Raising a lower bound with batches of operators: three empty orbitals and two lone pairs of CSe at 3.10 Å

CSe, with its nuclei 3.10 Å apart along z. We keep 4 electrons in 5 localized RHF/def2-TZVP orbitals, and freeze the other 36. Filled in the mean field: 1 = pz(C), 2 = px(Se). Empty: 3 = px(C), 4 = py(C), 5 = pz(Se).

Let a_p and b_p remove an up and a down electron from orbital p, and E_pq = a_p†a_q + b_p†b_q. Then H = Σ h_pq E_pq + ½ Σ (pq|rs) (E_pq E_rs − δ_qr E_ps) is defined by these rounded integrals, with h_pq = h_qp and (pq|rs) = (qp|rs) = (rs|pq). Any others are set to zero. That can drop small repulsion integrals, apart from their mean field, which we add to h. With that and the rounding, this H is only a model of the active space. Energies are in millihartree.
h11 = −1292, h22 = −1125, h33 = −1275, h44 = −1275, h55 = −1149, h15 = 1, h23 = −15
(11|11) = 521, (11|22) = 182, (11|33) = 505, (11|44) = 505, (11|55) = 231, (22|22) = 415, (22|33) = 165, (22|44) = 164, (22|55) = 363, (33|33) = 607, (33|44) = 545, (33|55) = 208, (44|44) = 607, (44|55) = 208, (55|55) = 403
(12|12) = 2, (13|13) = 28, (14|14) = 28, (15|15) = 40, (23|23) = 3, (25|25) = 23, (34|34) = 31, (35|35) = 4, (45|45) = 4
(11|15) = 86, (11|23) = 17, (22|15) = −47, (22|23) = −17, (33|15) = 91, (33|23) = 23, (44|15) = 91, (44|23) = 20, (55|15) = −43, (55|23) = −11
(12|13) = 2, (12|25) = −6, (13|35) = 8, (14|45) = 8, (15|23) = 8, (24|34) = 2

E₀ is the lowest energy of this finite-basis H for 4 electrons with total spin 0. ⟨H⟩ is linear in the moments γ_pq = ⟨E_pq⟩ and Γ(pq|rs) = ⟨E_pq E_rs⟩ − δ_qr γ_ps, the spin-free one- and two-electron reduced density matrices (RDMs). As H is real, we can take the state to be real, with γ_pq = γ_qp and Γ(pq|rs) = Γ(rs|pq) = Γ(qp|sr). Minimizing ⟨H⟩ over all values of the moments that meet a chosen set of necessary conditions is a semidefinite program, and gives a lower bound (the variational 2-RDM method, or bootstrap).

Our operators are the excitations E_pq, the triplet excitations M_pq = √6 b_p†a_q, the singlet pairs S_pq = b_q a_p + b_p a_q, the triplet pairs T_pq = √6 a_q a_p, the hole pairs S† and T†, and c_p = √2 a_p and c†. The square roots only clear fractions. Averaging a state over all directions of its spin leaves γ and Γ unchanged, so we always do so, for trial states too. Then γ and Γ determine the averages of our operators' products.

The N-representability conditions that we impose are:
- Sum rules, two for the number of electrons and one for the total spin: Σ γ_pp = 4, Σ_r Γ(pq|rr) = 3γ_pq and Σ_r Γ(pr|rq) = 0.
- Box bounds: 0 ≤ γ_pp ≤ 2, 0 ≤ Γ(pp|qq) ≤ 4, and any other γ is within ±1 and Γ within ±2.
- ⟨A†A⟩ ≥ 0 for each single operator A above.
- The square O†O has ⟨O†O⟩ ≥ 0 for every real combination O of the operators in a chosen basis, so that their moment matrix ⟨A†B⟩ is positive semidefinite. It has a block for each type of operator, and the constant 1 counts as type E. Complete blocks give the P (S, T), Q (S†, T†) and G (E, M) conditions.

This H is small enough to diagonalize, so we do that first. To make a trial state, we take the main kets of the exact lowest state, and optimize and round their amplitudes. This trial state, which we don't normalize, gives an upper bound. In its kets, pq creates the singlet pair a_p†b_q† + a_q†b_p†, and pp creates a_p†b_p†.
ψ = 50|15 23⟩ − 31|11 23⟩ + 22|13 25⟩ − 10|11 22⟩ + 8|15 22⟩ + 5|23 55⟩ − 4|33 55⟩ + 2|22 55⟩ + |11 33⟩
Its energy is U ≈ −3303.358. The orbitals hold 1.20, 1.02, 0.98, 0.00 and 0.80 electrons. By the gap we mean U minus the lower bound, and by a gain or loss a rise or fall of the lower bound. We also solve with complete blocks beforehand, and use that bound and E₀ to judge our progress and decide when to stop.

We start from the 48 operators that come nearest to annihilating ψ, and add 9 by a quick search that, after each solve, takes the candidate with the highest estimated gain per operator. That gives this basis:
Block E: all but the constant, E12, E21, E35, E41, E42, E43, E45, E51 and E53
Block M: M12, M14, M15, M22, M23, M24, M32, M34, M35, M44, M54
Block S: all but S12, S23 and S35
Block S†: S11†, S13†, S22†, S25†, S33†, S55†
Block T: all but T12, T13, T25 and T35
Block T†: T12†, T15†, T23†, T35†
Block c: c4
Block c†: c1†
The bound is then −3399.3.

For a large molecule, one solve for each operator is too slow, so here we add batches of up to 4. A candidate is an operator or small group that would give its block a negative eigenvalue at the minimizer, and its square is that of the lowest eigenvector. In each round we shortlist up to 80 candidates, by cheap estimates that use ψ. Choices are made before rounding, and ties or very near ties are broken arbitrarily. Gains, losses and computed bounds follow from the rounded gaps, so a very small gain or loss shows as zero. Moments, matrix entries, weights and other diagnostics are each rounded from unrounded values, so they can disagree in the last digits, or show as zero when small. Numbers are computed in floating point unless they are called proved. Proved bounds are rounded outwards, and the windows between them come from the printed numbers. By the minimizer we mean the optimal moments, taken near their analytic centre if they aren't unique.

If a square averages to −v at the minimizer, forcing it up to zero should raise the bound by about kv²/2, where k is its stiffness. A new operator often gains more than that, since it allows other squares too. One extra solve gives the stiffness of every square: 1/k = gᵀ(∇²Φ)⁻¹g, where g is the gradient of that average with respect to the independent moments, and Φ = −μ Σ log det is the interior-point solver's barrier, summed over the blocks and scalar inequalities, at the central path's point with μ = gap/200.

Candidates can overlap, if they push the minimizer the same way. With C_ij = g_iᵀ(∇²Φ)⁻¹g_j, the overlap of two is C_ij/√(C_ii C_jj), and a batch's joint estimate is the maximum of w·v − wᵀCw/2 over weights w ≥ 0. We fill batches in several ways: by violation per operator, by estimate per operator, by whatever adds most to the joint estimate per operator, and by estimate within each of the two most promising blocks, if that gives a full batch that is new. To offset the factors √6, we divide the violations in blocks M, T and T† by 3 before comparing them. We then solve again for each batch and keep the best. The gains of single candidates and pairs are shown only for comparison, and the pairs are mostly those with the lowest and highest overlaps.

The dual solution is a certificate: it writes ⟨H⟩ as the bound plus nonnegative terms, such as weighted squares. A term's slack is its value in ψ, so the slacks add up to the gap and show where the bound, or ψ, falls short. In a tight certificate, an operator's square can therefore have a large weight only if the operator nearly annihilates ψ. A certificate's split into squares isn't unique, so squares that we quote in different places can come from different splits.

Round 1. The gap is 95.9.
Terms with most slack, taking at most one from each block: the square of S55 + 0.92 S11 − 0.57 S15 + 0.17 S22 + … with weight 14 has 24; the square of E33 + 0.98 E44 + 0.8 E15 − 0.74 E22 + … with weight 90 has 14.
The candidates in any of the batches:
add | lowest eigenvector of the enlarged matrix | eigenvalue −v | eigenvector's square in ψ | k | kv²/2 | gain
E12 | 0.7 E12 + 0.5 E31 + 0.4 E13 − 0.3 E52 + … | −2.3 | 0.37 | 24 | 63 | 23.7
E21 | 0.7 E21 + 0.5 E31 + 0.5 E13 − 0.2 E25 + … | −2.6 | 0.52 | 24 | 81 | 24.7
E42 | 0.8 E34 + 0.6 E42 | −1.4 | 0.38 | 29 | 28 | 6.0
E43 | 0.7 E24 + 0.7 E43 + 0.03 E34 | −1.4 | 0.44 | 31 | 30 | 5.7
M43 | 0.8 M24 − 0.6 M43 + 0.04 M34 | −4.8 | 1.2 | 3.8 | 44 | 7.3
S23 | 0.7 S23 + 0.5 S44 + 0.5 S11 − 0.09 S33 + … | −4.9 | 0.87 | 6.8 | 82 | 17.4
S35 | 0.7 S35 + 0.6 S13 − 0.4 S25 | −2.4 | 0.16 | 13 | 37 | 36.2
S15† | 0.8 S55† − 0.6 S15† + 0.2 S11† + 0.05 S22† + … | −0.80 | 0.004 | 89 | 28 | 16.1
S23† | 0.7 S11† + 0.7 S23† + 0.2 S55† + … | −2.5 | 0.75 | 1.2 | 3.8 | 4.8
Some pairs of them:
one | other | overlap | gain from both
E12 | E21 | 0.92 | 29.4
E42 | E43 | 0.97 | 6.3
E42 | M43 | 0.76 | 7.3
S23 | S35 | −0.07 | 52.0
The batches:
filled by | candidates | sum of estimates | joint estimate | gain
most violated | S23; E21; S23†; S35 | 203.8 | 158 | 54.1
highest estimates | S23; E21; E12; M43 | 270 | 139 | 38.3
best joint estimate | S23; E21; S35; S15† | 228 | 171 | 53.9
block E only | E21; E12; E43; E42 | 202 | 113 | 35.5
We keep E21, S23, S35 and S23†. The new certificate has E21 in the square of E25 − 0.63 E21 + 0.3 E52 − 0.28 E31 + …, with weight 6.1, and its cross terms with E21 supply −7.7 of the coefficient −12 of Γ(12|25) in ⟨H⟩.

Round 2. The gap is 41.8.
Slack in each block or other part of the certificate, leaving out any that rounds to zero: single operators 2.6, E 15.7, M 2.9, S 10.8, S† 6.2, T 3.6.
Terms with most slack: the square of E44 + E33 − 0.93 E22 + 0.8 E15 + … with weight 82 has 10; the square of S55 + 0.95 S11 + 0.17 S22 + 0.14 S44 + … with weight 14 has 9; the square of S55† + 0.64 S11† + 0.3 S22† + 0.29 S23† + … with weight 5.0 has 3.8.
The candidates in any of the batches:
add | eigenvector | −v | in ψ | k | kv²/2 | gain
E12 | 0.8 E13 − 0.5 E12 + 0.2 E25 − 0.2 E21 + … | −0.048 | 0.23 | 17 | <0.1 | 0.0
E35 | 0.9 E25 + 0.3 E35 − 0.3 E21 − 0.2 E31 + … | −0.073 | 0.23 | 32 | 0.1 | 0.1
E51 | 0.5 E51 − 0.5 E22 + 0.4 E23 + 0.4 E33 + … | −0.70 | 0.57 | 43 | 11 | 33.6
E53 | 0.8 E25 − 0.5 E21 + 0.2 E52 − 0.008 E53 + … | −0.000035 | 0.28 | 200 | <0.1 | 0.0
M11 | 0.7 M15 − 0.5 M11 − 0.4 M32 − 0.4 M23 + … | −1.2 | 0.66 | 4.7 | 3.4 | 3.7
M43 | M24 − 0.1 M43 + 0.1 M34 | −0.031 | 0.041 | 33 | <0.1 | 0.0
S12 | 0.7 S12 − 0.4 S25 − 0.4 S13 + 0.3 S35 | −0.81 | 0.73 | 19 | 6.2 | 5.0
S12† | 0.8 S25† − 0.5 S12† + 0.03 S13† | −0.38 | 0.047 | 63 | 4.5 | 3.5
S35† | 0.8 S25† + 0.5 S35† + 0.2 S13† | −0.40 | 0.39 | 19 | 1.5 | 2.1
Some pairs of them:
one | other | overlap | gain from both
E12 | S12† | 0.36 | 3.5
E35 | S35† | 0.84 | 2.2
E53 | M11 | −0.14 | 4.3
M11 | S35† | 0.74 | 3.8
The batches:
filled by | candidates | sum of estimates | joint estimate | gain
most violated | S12; E51; S35†; M11 | 22.1 | 11 | 33.9
highest estimates | E51; S12; S12†; M11 | 25.1 | 14 | 34.2
best joint estimate | E51; S12†; M43; S12 | 21.7 | 14 | 34.1
block E only | E51; E35; E12; E53 | 11.1 | 10 | 35.5
We keep E12, E35, E51 and E53.

Round 3. The gap is 6.26.
Slack by part: E 3.3, M 1.0, S 1.0, S† 0.1, T 0.9.
Terms with most slack: the square of E33 + 0.99 E44 − 0.82 E22 − 0.81 E55 + … with weight 80 has 1.9; the square of M15 − 0.57 M32 − 0.14 M44 − 0.11 M22 + … with weight 3.1 has 1.0; the square of T23 + … with weight 3.0 has 0.9.
The candidates in any of the batches:
add | eigenvector | −v | in ψ | k | kv²/2 | gain
M11 | 0.8 M15 − 0.5 M32 − 0.3 M23 − 0.2 M11 + … | −0.067 | 0.23 | 33 | 0.07 | 0.21
M11, M51 | 0.7 M23 − 0.6 M51 + 0.4 M11 + 0.08 M22 + … | −0.49 | 0.21 | 12 | 1.4 | 1.14
M33 | 0.6 M23 − 0.5 M33 − 0.4 M44 − 0.4 M22 + … | −0.021 | 0.36 | 16 | <0.01 | 0.01
M51, M55 | 0.7 M23 − 0.6 M51 − 0.4 M55 + 0.06 M22 + … | −0.45 | 0.25 | 18 | 1.8 | 1.30
S12 | 0.8 S25 − 0.5 S13 + 0.3 S12 + 0.07 S35 | −0.024 | 0.25 | 60 | 0.02 | 0.03
S15† | 0.6 S55† + 0.5 S22† − 0.5 S15† + 0.2 S11† + … | −0.10 | 0.005 | 84 | 0.42 | 0.42
Some pairs of them:
one | other | overlap | gain from both
M11 | S15† | −0.26 | 0.73
M11, M51 | M33 | 0.68 | 1.45
M11, M51 | S12 | 0.73 | 1.28
M33 | M51, M55 | −0.09 | 1.45
The batches:
filled by | candidates | sum of estimates | joint estimate | gain
most violated | S15†; M11, M51; S12 | 1.84 | 1.7 | 1.49
highest estimates | M51, M55; S15†; M11 | 2.29 | 1.9 | 1.68
best joint estimate | M51, M55; S15†; M33 | 2.22 | 1.9 | 1.68
block M only | M51, M55; M11; M33 | 1.87 | 1.9 | 1.45
We keep M11, M51, M55 and S15†. To see why M51 and M11 go together, note that M51|11 23⟩ = −M11|15 23⟩. These kets have amplitudes −31 and 50 in ψ, so they cancel in M51 − 0.62 M11. Its square averages to 0.54 in ψ, against 1.5 for M51 alone. The new certificate has M11 in the square of M23 − 0.87 M51 − 0.39 M15 + 0.24 M11 + …, with weight 2.5.

With 12 operators added, the bound is −3307.94 and the gap is 4.58. We stop here, because little is left to gain in this way.

To judge what completing one block would gain, we can add up kv²/2 over the negative eigenvectors that it would have at the last minimizer:
block | lowest eigenvalue | Σ kv²/2 | gain
E | −0.0010 | <0.01 | 0.00
M | −0.00064 | <0.01 | 0.00
S | −0.0029 | 0.01 | 0.04
S† | −0.029 | 0.06 | 0.23
T | 0 | 0 | 0.00
T† | 0.031 | 0 | 0.00
Completing every block, which gives all of P, Q and G, would leave a gap of 4.33. Adding the T1 and T2 conditions as well, ⟨O†O + OO†⟩ ≥ 0 for every cubic O, would leave 1.317.

Call an orbital full if it holds over 1.5 electrons in ψ, empty if under 0.5, and otherwise half-full. This is what the bound loses when a whole class of operators is taken out of the basis, leaving aside the constant and any linear operators:
block | takes electrons from | puts them into | operators | loss
E | half-full | half-full | 16 | 1019
E | empty | half-full | 4 | 0.01
E | empty | empty | 1 | 300
M | half-full | half-full | 9 | 3.75
M | empty | half-full | 4 | 0.00
M | empty | empty | 1 | 0.00
S | half-full, half-full | – | 9 | 178.8
S | empty, half-full | – | 4 | 1.45
S | empty, empty | – | 1 | 165.9
S† | – | half-full, half-full | 8 | 0.64
T | empty, half-full | – | 4 | 0.03
T | half-full, half-full | – | 2 | 0.02
T† | – | half-full, half-full | 4 | 0.00

The sum-of-squares certificate for the conditions that we chose, rounded to rational numbers and verified in exact arithmetic, proves E₀ ≥ −3307.95. These are some of its main squares:
weight | operator | slack
78 | E33 + 0.98 E44 − 0.9 E22 + 0.79 E11 + … | 1.07
23 | S13 + 0.52 S35 − 0.18 S25 | 0.49
15 | S11 + 0.68 S15 + 0.38 S55 + 0.03 S23 + … | 0.17
7.3 | E13 − 0.81 E52 + 0.42 E12 + 0.08 E53 + … | 0.16
3.1 | S55† + 0.78 S22† − 0.69 S15† + 0.27 S11† + … | 0.05
2.6 | M23 − 0.85 M51 − 0.46 M15 − 0.38 M55 + … | 1.31
Note that E33|15 23⟩ = E22|15 23⟩. So this ket of ψ is annihilated by E33 − E22. Its square averages to 0.10 in ψ, against 1.0 for E33 alone.
Note that S11|11 23⟩ = S15|15 23⟩. These kets have amplitudes −31 and 50 in ψ, so they cancel in S11 + 0.62 S15. Its square averages to 0.049 in ψ, against 0.83 for S11 alone.
Note that S55†|11 23⟩ = −S15†|15 23⟩. These kets have amplitudes −31 and 50 in ψ, so they cancel in S55† − 0.62 S15†. Its square averages to 0.049 in ψ, against 0.83 for S55† alone.

With the trial state, we have proved −3307.95 ≤ E₀ ≤ −3303.35, a window of 4.60. Our earlier diagonalization gave E₀ ≈ −3303.56, so the lower bound is off by 4.39 and the upper by 0.21.